Choosing N-representability conditions beyond P, Q and G: 6 electrons in 6 orbitals of the molecule BFH₂O (SMILES BOF)

The molecule BFH₂O (SMILES BOF). Bond lengths in Å: B–H4, B–H5 1.17. We keep 6 electrons in 6 localized RHF/6-31G* orbitals, and freeze the other 18. Filled in the mean field: 1 = p(O), 2 = σ(B–H5), 3 = σ(B–H4). Empty: 4 = p(B), 5 = σ*(B–H4), 6 = σ*(B–H5).

H = Σ h_pq E_pq + ½ Σ (pq|rs)(E_pq E_rs − δ_qr E_ps), where E_pq = a_p†a_q + b_p†b_q, and a and b annihilate up and down electrons. Our bounds are for this finite model, defined by these rounded integrals, with h_pq = h_qp, (pq|rs) = (qp|rs) = (rs|pq) and all others zero. Repulsion integrals under 8 were replaced by their mean field. All energies are in millihartree.
h11 = −2504, h22 = −2506, h33 = −2460, h44 = −2118, h55 = −1674, h66 = −1697, h14 = −8, h23 = −56, h26 = −169, h35 = −174, h36 = −10, h56 = −30
(11|11) = 726, (11|22) = 303, (11|33) = 278, (11|44) = 404, (11|55) = 300, (11|66) = 314, (22|22) = 638, (22|33) = 328, (22|44) = 404, (22|55) = 357, (22|66) = 595, (33|33) = 643, (33|44) = 406, (33|55) = 600, (33|66) = 359, (44|44) = 472, (44|55) = 414, (44|66) = 414, (55|55) = 606, (55|66) = 381, (66|66) = 601
(14|14) = 72, (23|23) = 8, (24|24) = 32, (25|25) = 18, (26|26) = 138, (34|34) = 34, (35|35) = 140, (36|36) = 19, (45|45) = 28, (46|46) = 29, (56|56) = 20
(11|14) = −133, (11|23) = −9, (11|25) = −18, (11|26) = 43, (11|35) = 48, (11|36) = −13, (11|56) = −32, (22|14) = 37, (22|25) = −10, (22|26) = −46, (22|35) = 68, (22|36) = 28, (33|14) = 42, (33|23) = 8, (33|25) = 27, (33|26) = 69, (33|35) = −47, (33|36) = −11, (44|14) = 23, (44|23) = 9, (44|26) = 72, (44|35) = 73, (55|14) = 39, (55|25) = 20, (55|26) = 72, (55|35) = −54, (55|36) = −8, (66|14) = 37, (66|25) = −8, (66|26) = −51, (66|35) = 71, (66|36) = 21
(12|24) = 9, (12|46) = 8, (13|34) = 8, (14|26) = 12, (14|35) = 11, (16|24) = 8, (16|46) = 8, (23|25) = 10, (23|26) = 9, (23|35) = 8, (23|36) = 9, (23|56) = 9, (24|34) = 17, (24|45) = 15, (24|46) = 27, (25|36) = 9, (25|56) = 14, (26|35) = 21, (34|45) = 28, (34|46) = 16, (36|56) = 15, (45|46) = 14

How cheaply can we bound the energy E of the lowest singlet to within 1? The variational 2-RDM (two-electron reduced density matrix) lower bound, or bootstrap, is a semidefinite program. Its unknowns are the one- and two-body moments (expectation values), and it minimizes ⟨H⟩ under conditions that the true state meets. The moments that it finds, the minimizer, need not be those of any state. They can be taken real, and averaged over spin rotations and the changes of orbitals' signs that leave H unchanged. We start with the sum rules ⟨N⟩ = 6, ⟨E_pq N⟩ = 6⟨E_pq⟩ and ⟨S²⟩ = 0, and with ⟨O†O⟩ ≥ 0 for every O that removes two electrons (the P condition), adds two (Q) or moves one (G). At each step we try further conditions, going on to larger ones, up to a limit, if none gains much. We shortlist them by their results, and from that list keep the cheapest that meets the target, or else the cheapest that gains at least two thirds as much as the best.

For orbital 1, say, α1 = a1†a1, β1 = b1†b1, α1′ = 1 − α1, n1 = E11, m1 = 2 − n1, S1 is its spin, and s1 and d1 project on single and double occupation. A configuration lists the number of electrons in each orbital. The upper bound comes from a truncated configuration-interaction (CI) trial state, here CI in the configurations 222000, 220020, 202002, 022200, 220200, 122100, 202200, 211200, 112101, 211011, 121110 and 220002, at −9342.54. Its main configurations, with their weights rounded down, are 222000 98.1%, 220020 0.61%, 202002 0.59%, 022200 0.32%, 220200 0.06%, 202200 0.05%. We build several such states with the help of full CI, which is affordable here, and pick one with a small error. Full CI also guides the search, by showing how much is left to gain. Numbers are computed in floating point unless they are called proved. Proved bounds are rounded outwards. Unproved energies and gains can be off by 1 in their last digit, as we round them so that they add up. Working uses the printed numbers, an expectation value given without working uses the unrounded moments, and a 0 may be a small number rounded.

Step 1. P, Q and G give −9345.64, which leaves a gap of 3.10. We show a few of the moments, rounded, in units of 10⁻⁵. We mostly pick ones that differ a lot from the trial state's, or that a test below depends on.
moment | meaning | trial state | minimizer
d5 | σ*(B–H4) doubly occupied | 617 | 718
m1n6 | holes in p(O) times electrons in σ*(B–H5) | 28 | 445
m2n6 | holes in σ(B–H5) times electrons in σ*(B–H5) | 2450 | 2909
m3n4 | holes in σ(B–H4) times electrons in p(B) | 355 | 1807
n4n5 | electrons in p(B) times electrons in σ*(B–H4) | 15 | 1299
S2·S5 | spin correlation of σ(B–H5) and σ*(B–H4) | 7 | 28
E62² | a pair from σ(B–H5) to σ*(B–H5) | −15316 | −16441
Against the trial state, the minimizer changes the terms of H that move no electrons by +5.1. Among the others, it saves most on moving a pair from σ(B–H5) to σ*(B–H5) (−1.6), then a pair from σ(B–H4) to σ*(B–H4) (−1.4), then a pair from p(O) to p(B) (−1.1).
With K = n4 + n5 + n6 electrons excited, ⟨K(K − 1)⟩/⟨K⟩ would be 1 for double excitations alone. It is 0.99 in the trial state and 1.98 in the minimizer, whose excitations come in larger bunches.

Erdahl's T1 condition is ⟨O†O + OO†⟩ ≥ 0 for any sum O of products of three annihilators. The three-body terms cancel. T2 is like T1, but for products of a creator followed by two annihilators. The negative eigenvalues of the whole T1 matrix, over spin orbitals, add up to −6267 in those units, with most weight on products of the orbitals 345 (12%), 126 (10%), 334 (6%) and 246 (5%). Those of T2 add up to −31455, led by 5†34 (4%), 3†15 (4%), 1†35 (3%) and 4†14 (3%).

To find the numbered tests, we scan thousands of simple inequalities at the minimizer, and pick a few that it breaks, favouring short ones with a large estimated gain. For contrast, we sometimes add one that it meets.

(1) The spin of σ(B–H5) can couple to σ*(B–H4) only while that holds one electron, and S2·S5 is −¾ in a singlet and ¼ in a triplet. So S2·S5 ≤ ¼ s5.
⟨¼ s5 − S2·S5⟩ = ¼(42) − 28 = −17.5, which is impossible. The trial state gives 4.9. Mixing in 17.5/22.4 ≈ 78% of the trial state would repair it, so alone it can close at most that much of the gap.

(2) X = α1′ + α2′ − β6 takes integer values, so X(X − 1) ≥ 0.
⟨½X(X − 1)⟩ = ⟨β6 + α1′α2′ − α1′β6 − α2′β6⟩ = 730 + 66 − 112 − 727 = −43, which is impossible. The trial state gives 16.1.

T2′ extends T2 by letting each of its two squares add its own single annihilators, on any of the same orbitals, to O. Braces limit O to some orbitals. Doublet or quartet limits O to that spin. We can ask that a few orbitals have a positive reduced density matrix, with only the electron numbers and spins that the other orbitals can complete. Its higher moments are new unknowns, shared with any other condition on those orbitals.
A condition's cost is its number of Lagrange multipliers: one for an equation or inequality, and r(r + 1)/2 for each spin block with r rows, which makes 2034 for P, Q and G. Its least eigenvalue is that of its matrix at the current minimizer, in the moments' units, with a row for each distinct product of operators. Its gain is the rise in the bound when we add it and solve again. A density matrix has a row for each allowed state. Higher moments are chosen to make the least eigenvalue as large as possible, even where kept conditions share them.
To search for good orbitals for a type of condition, we estimate the gains of many choices, solve with up to three of the most promising, and list the best. Other candidates may just take the orbitals of a numbered test. In all we solve with 21 conditions, and list 11.
condition | cost | least eigenvalue | gain
(1) alone | 1 | – | 0.01
(1) for every choice of orbitals | 30 | – | 0.01
T1 on {2,3,6} | 37 | −59 | 0.10
quartet T2 on {2,3,5} | 45 | −108 | 0.20
(2) for every choice of orbitals | 60 | – | 0.02
T2′ on {2,3} | 81 | −47 | 0.04
density matrix of {1,2,6} | 105 | −3.4 | 0.16
quartet T1 | 210 | −114 | 0.26
T1 on {2,3,5,6} | 220 | −119 | 0.45
quartet T2 on {2,3,5,6} | 300 | −139 | 0.94
density matrices of {2,3,5}, {2,3,6} and {2,4,6} | 315 | −16 | 1.15
We keep quartet T2 on {2,3,5,6}, and the gap falls to 2.16.

Step 2. The unit is now 10⁻⁴.
moment | meaning | trial state | minimizer
m1m3 | holes in p(O) times holes in σ(B–H4) | 2 | 117
m1n6 | holes in p(O) times electrons in σ*(B–H5) | 3 | 53
m2n6 | holes in σ(B–H5) times electrons in σ*(B–H5) | 245 | 282
n4n5 | electrons in p(B) times electrons in σ*(B–H4) | 2 | 103
E62² | a pair from σ(B–H5) to σ*(B–H5) | −1532 | −1626
⟨K(K − 1)⟩/⟨K⟩ is 1.93, against 0.99 in the trial state.

The negative eigenvalues of T1 add up to −468, led by 345 (17%), 126 (15%), 334 (5%) and 246 (5%). Those of T2 add up to −2447, led by 4†26 (4%), 3†15 (4%), 1†35 (4%) and 4†14 (3%).

(3) This tests the amplitude for moving an electron from σ*(B–H4) to σ*(B–H5) with the T1 operators u = a1a2a6, v = a1a2a5 and w = a1a5a6, writing (u,v) for ⟨u†v + vu†⟩.
(u,u) = ⟨α1α2α6 + α1′α2′α6′⟩ = ⟨α6 + α1′α2′ − α1′α6 − α2′α6⟩ = 71 + 9 − 14 − 71 = −5, which is already impossible
(v,v) = ⟨α1α2α5 + α1′α2′α5′⟩ = ⟨α5 + α1′α2′ − α1′α5 − α2′α5⟩ = 73 + 9 − 24 − 12 = 46
(w,w) = ⟨α1α5α6 + α1′α5′α6′⟩ = ⟨α1′ − α1′α5 − α1′α6 + α5α6⟩ = 54 − 24 − 14 + 10 = 26
(u,v) = ⟨a6†a5 − a6†a5α1′ − a6†a5α2′⟩ = 7 − (−13) − 4 = 16
(u,w) = ⟨−a5†a2α1′ + a5†a2α6⟩ = −(−5) + 0 = 5
(v,w) = ⟨a6†a2α1′ − a6†a2α5⟩ = 1 − 0 = 1
For O = 4u − v − w, (O,O) = 16(−5) + 46 + 26 − 8(16) − 8(5) + 2(1) = −174, which is impossible. The trial state gives 114.

(4) X = α1′ + α2′ − α6 takes integer values, so X(X − 1) ≥ 0.
⟨½X(X − 1)⟩ = ⟨α6 + α1′α2′ − α1′α6 − α2′α6⟩ = 71 + 9 − 14 − 71 = −5, which is impossible. The trial state gives 0.9. So alone it can close at most 5/5.9 ≈ 85% of the gap.

Three sets in braces give the orbitals for each of O's three factors. Occupation probabilities are only the diagonal of a density matrix: each pattern of up and down electrons on the orbitals gets a nonnegative probability.
We solve with 17 conditions, and list 9.
condition | cost | least eigenvalue | gain
(4) alone | 1 | – | 0.03
(3) with any coefficients | 6 | −10 | 0.12
T1 on {1}{2,5}{5,6} | 34 | −10 | 0.12
occupation probabilities of {3,4,5} | 36 | −0.28 | 0.03
quartet T1 | 210 | −12 | 0.24
T1 on {1,2,4,6} | 220 | −6.9 | 0.31
quartet T2 on {1,2,3,5} | 300 | −22 | 0.40
density matrices of {2,3,5}, {2,3,6} and {2,4,6} | 315 | −0.72 | 0.59
T2′ on {1,3,5} | 606 | −37 | 0.18
We keep quartet T2 on {1,2,3,5}, and the gap falls to 1.76.

Step 3. The unit is now 10⁻⁵.
moment | meaning | trial state | minimizer
m1m2 | holes in p(O) times holes in σ(B–H5) | 28 | 573
m2n4 | holes in σ(B–H5) times electrons in p(B) | 343 | 913
m2n6 | holes in σ(B–H5) times electrons in σ*(B–H5) | 2450 | 2787
n4n5 | electrons in p(B) times electrons in σ*(B–H4) | 15 | 595
E62² | a pair from σ(B–H5) to σ*(B–H5) | −15316 | −16164
⟨K(K − 1)⟩/⟨K⟩ is 1.63, against 0.99 in the trial state.

The negative eigenvalues of T1 add up to −2346, led by 246 (24%), 135 (20%), 146 (6%) and 144 (4%). Those of T2 add up to −11962, led by 4†35 (6%), 1†26 (5%), 4†14 (4%) and 3†14 (3%).

(5) W = 3 S5·S6 − 5 S3·S6 vanishes unless σ*(B–H5) has an unpaired electron. If only orbital 5 has one too, W ≥ −9/4, and if only 3 has, W ≥ −5/4. If both have, W is −½ in the quartet and −3 or 4 in the doublets. So W ≥ −3 s6.
⟨3 s6 + 3 S5·S6 − 5 S3·S6⟩ = 3(73) + 3(−35) − 5(15) = 39, so it holds. The trial state gives 83.

(6) This tests the amplitude for moving two electrons from σ(B–H5) and p(B) to p(O) and σ*(B–H5) with the T1 operators u = a2b4a6, v = a2a4b6 and w = a1a6b6.
(u,u) = ⟨α2β4α6 + α2′β4′α6′⟩ = ⟨α2′ − α2′β4 − α2′α6 + β4α6⟩ = 780 − 230 − 699 + 121 = −28, which is already impossible
(v,v) = ⟨α2α4β6 + α2′α4′β6′⟩ = ⟨α2′ − α2′α4 − α2′β6 + α4β6⟩ = 780 − 227 − 695 + 121 = −21, which is already impossible
(w,w) = ⟨α1α6β6 + α1′α6′β6′⟩ = ⟨α1′ − α1′α6 − α1′β6 + α6β6⟩ = 496 − 91 − 87 + 669 = 987
(u,v) = ⟨−a4†b6†b4a6⟩ = −14
(u,w) = ⟨−a1†b6†b4a2⟩ = 212
(v,w) = ⟨a1†a6†a4a2⟩ = −208
For O = 3u − 2v − w, (O,O) = 9(−28) + 4(−21) + 987 − 12(−14) − 6(212) + 4(−208) = −1285, which is impossible. The trial state gives 247.

We solve with 15 conditions, and list 7.
condition | cost | least eigenvalue | gain
T1 on {6}{1,2}{4,6} | 24 | −93 | 0.17
occupation probabilities of {2,4,6} | 36 | −2.5 | 0.02
quartet T2 on {1,2,6} | 45 | −58 | 0.05
T2′ on {1,2} | 81 | 32 | 0.00
quartet T1 | 210 | −62 | 0.09
T1 on {1,2,4,6} | 220 | −104 | 0.34
density matrices of {2,3,5}, {2,3,6} and {2,4,6} | 315 | −5.9 | 0.39
We keep T1 on {1,2,4,6}, and the gap falls to 1.42.

Step 4. The unit is now 10⁻⁴.
moment | meaning | trial state | minimizer
m2m3 | holes in σ(B–H5) times holes in σ(B–H4) | 8 | 52
m2n5 | holes in σ(B–H5) times electrons in σ*(B–H4) | 3 | 41
m3n5 | holes in σ(B–H4) times electrons in σ*(B–H4) | 252 | 276
n4n5 | electrons in p(B) times electrons in σ*(B–H4) | 2 | 39
E53² | a pair from σ(B–H4) to σ*(B–H4) | −1556 | −1614
Against the trial state, the minimizer changes the terms of H that move no electrons by +3.09. Among the others, it saves most on moving a pair from σ(B–H4) to σ*(B–H4) (−0.81), then a pair from σ(B–H5) to σ*(B–H5) (−0.81), then a pair from p(O) to p(B) (−0.44).
⟨K(K − 1)⟩/⟨K⟩ is 1.46, against 0.99 in the trial state.

The negative eigenvalues of T1 add up to −130, led by 246 (11%), 345 (11%), 135 (10%) and 126 (10%). Those of T2 add up to −713, led by 3†14 (4%), 2†14 (4%), 4†26 (4%) and 1†26 (4%).

(7) This tests the amplitude for moving a pair from σ(B–H4) to p(B) with the T1 operators u = b2a3a5, v = a3b3a5, w = a3b3a6 and x = a4b4a5.
(u,u) = ⟨β2α3α5 + β2′α3′α5′⟩ = ⟨α5 + β2′α3′ − β2′α5 − α3′α5⟩ = 5
(v,v) = ⟨α3β3α5 + α3′β3′α5′⟩ = ⟨α5 + α3′β3′ − α3′α5 − β3′α5⟩ = 8
(w,w) = ⟨α3β3α6 + α3′β3′α6′⟩ = ⟨α6 + α3′β3′ − α3′α6 − β3′α6⟩ = 124
(x,x) = ⟨α4β4α5 + α4′β4′α5′⟩ = ⟨1 − α4 − β4 − α5 + α4β4 + α4α5 + β4α5⟩ = 9878
(u,v) = ⟨b3†b2α3′ − b3†b2α5⟩ = −2
(u,w) = ⟨−a6†b3†b2a5⟩ = 11
(u,x) = ⟨−a4†b4†b2a3⟩ = 192
(v,w) = ⟨a6†a5 − a6†a5α3′ − a6†a5β3′⟩ = −1
(v,x) = ⟨a4†b4†b3a3⟩ = −256
(w,x) = 0
For O = 20u − 17v − 2w − x, (O,O) = 400(5) + 289(8) + 4(124) + 9878 − 680(−2) − 80(11) − 40(192) + 68(−1) + 34(−256) + 4(0) = −1286, which is impossible. The trial state gives 900. So alone it can close at most 1286/2186 ≈ 59% of the gap.

We solve with 20 conditions, and list 8.
condition | cost | least eigenvalue | gain
(7) alone | 1 | – | 0.02
quartet T2 on {4,5,6} | 45 | −0.72 | 0.00
T2′ on {1,2} | 81 | 3.4 | 0.00
quartet T1 | 210 | −2.3 | 0.03
T1 on {2,3,4,6} | 220 | −2.9 | 0.06
T2′ on {1,3,6} | 606 | −2.3 | 0.00
T1 on {2,3,4,5,6} | 875 | −5.4 | 0.26
quartet T2 on {1,2,3,4}†{1,3,4,5,6}{2,3,4,5,6} | 1830 | −6.8 | 0.34
We keep T1 on {2,3,4,5,6}, and the gap falls to 1.16.

Step 5. The unit is now 10⁻⁵.
moment | meaning | trial state | minimizer
m1m3 | holes in p(O) times holes in σ(B–H4) | 15 | 385
m1n4 | holes in p(O) times electrons in p(B) | 1408 | 1654
m3n4 | holes in σ(B–H4) times electrons in p(B) | 355 | 853
n4n5 | electrons in p(B) times electrons in σ*(B–H4) | 15 | 470
E53² | a pair from σ(B–H4) to σ*(B–H4) | −15565 | −16067
⟨K(K − 1)⟩/⟨K⟩ is 1.42, against 0.99 in the trial state.

The negative eigenvalues of T1 add up to −800, led by 126 (11%), 135 (11%), 246 (10%) and 146 (9%). Those of T2 add up to −4978, led by 1†14 (4%), 4†14 (4%), 1†16 (4%) and 4†26 (3%).

(8) This tests the amplitude for moving an electron from σ(B–H5) to σ(B–H4) with the T1 operators u = a1b2a4, v = a1b3a4, w = a1b4a6 and x = b1a4a6.
(u,u) = ⟨α1β2α4 + α1′β2′α4′⟩ = ⟨α4 + α1′β2′ − α1′α4 − β2′α4⟩ = 626 + 73 − 436 − 170 = 93
(v,v) = ⟨α1β3α4 + α1′β3′α4′⟩ = ⟨α4 + α1′β3′ − α1′α4 − β3′α4⟩ = 626 + 95 − 436 − 208 = 77
(w,w) = ⟨α1β4α6 + α1′β4′α6′⟩ = ⟨α1′ − α1′β4 − α1′α6 + β4α6⟩ = 438 − 391 − 57 + 100 = 90
(x,x) = ⟨β1α4α6 + β1′α4′α6′⟩ = ⟨β1′ − β1′α4 − β1′α6 + α4α6⟩ = 438 − 391 − 60 + 77 = 64
(u,v) = ⟨−b3†b2α1′ + b3†b2α4⟩ = −32 + (−45) = −77
(u,w) = ⟨a6†b4†b2a4⟩ = −28
(u,x) = ⟨a6†b1†b2a1⟩ = 21
(v,w) = ⟨a6†b4†b3a4⟩ = −26
(v,x) = ⟨a6†b1†b3a1⟩ = 31
(w,x) = ⟨−a1†b4†b1a4⟩ = −45
For O = 3u + 3v + w − x, (O,O) = 9(93) + 9(77) + 90 + 64 + 18(−77) + 6(−28) − 6(21) + 6(−26) − 6(31) − 2(−45) = −248, which is impossible. The trial state gives 301.

Three-positivity is ⟨O†O⟩ ≥ 0 for every O with terms of degree one and three, with the three-body moments as new unknowns.
We solve with 20 conditions, and list 9.
condition | cost | least eigenvalue | gain
T1 on {1}{4}{2,3,6} | 27 | −25 | 0.02
T2′ on {1,2} | 81 | 36 | 0.00
quartet T1 | 210 | −5.1 | 0.00
T1 on {1,2,3,4} | 220 | −18 | 0.03
three-positivity on {3,4,5} | 1094 | −38 | 0.03
quartet T2 on {1,2,3,4,6} | 1275 | −38 | 0.12
all of T1 | 2695 | −63 | 0.29
T2′ on {1,2,4,6} | 2928 | −39 | 0.07
T2 on {1,2,3,4,5}†{1,3,4}{1,5,6} | 4475 | −60 | 0.11
We keep all of T1, and the gap falls to 0.87.

These five additions cost 4390, and meet the target. Leaving out each addition in turn would lose 0.07, 0.00, 0.00, 0.00 and 0.29. So T1 on {2,3,4,5,6}, the costliest that the target can spare, could now be dropped, which would save 875 and leave a gap of 0.87. For comparison, P, Q and G would leave 1.02 with all of T1 at a cost of 2695, or 0.66 with all of T2′ at a cost of 30201.

For the conditions that we kept, the Lagrange multipliers write H as a constant plus terms with nonnegative expectation values (a sum-of-squares certificate, too long to print). Rounding them and the trial state, checking in exact arithmetic and rounding the result outwards proves −9343.42 ≤ E ≤ −9342.54.
Evaluating the certificate in the trial state shows where the remaining gap is, rounded so as to add up: 0.17 in P, 0.11 in Q, 0.26 in G, 0.09 in quartet T2 on {2,3,5,6} and 0.24 in all of T1. The other conditions have under 0.01 each. Full CI gives −9343.19, so 0.65 of the gap is the trial state's own error.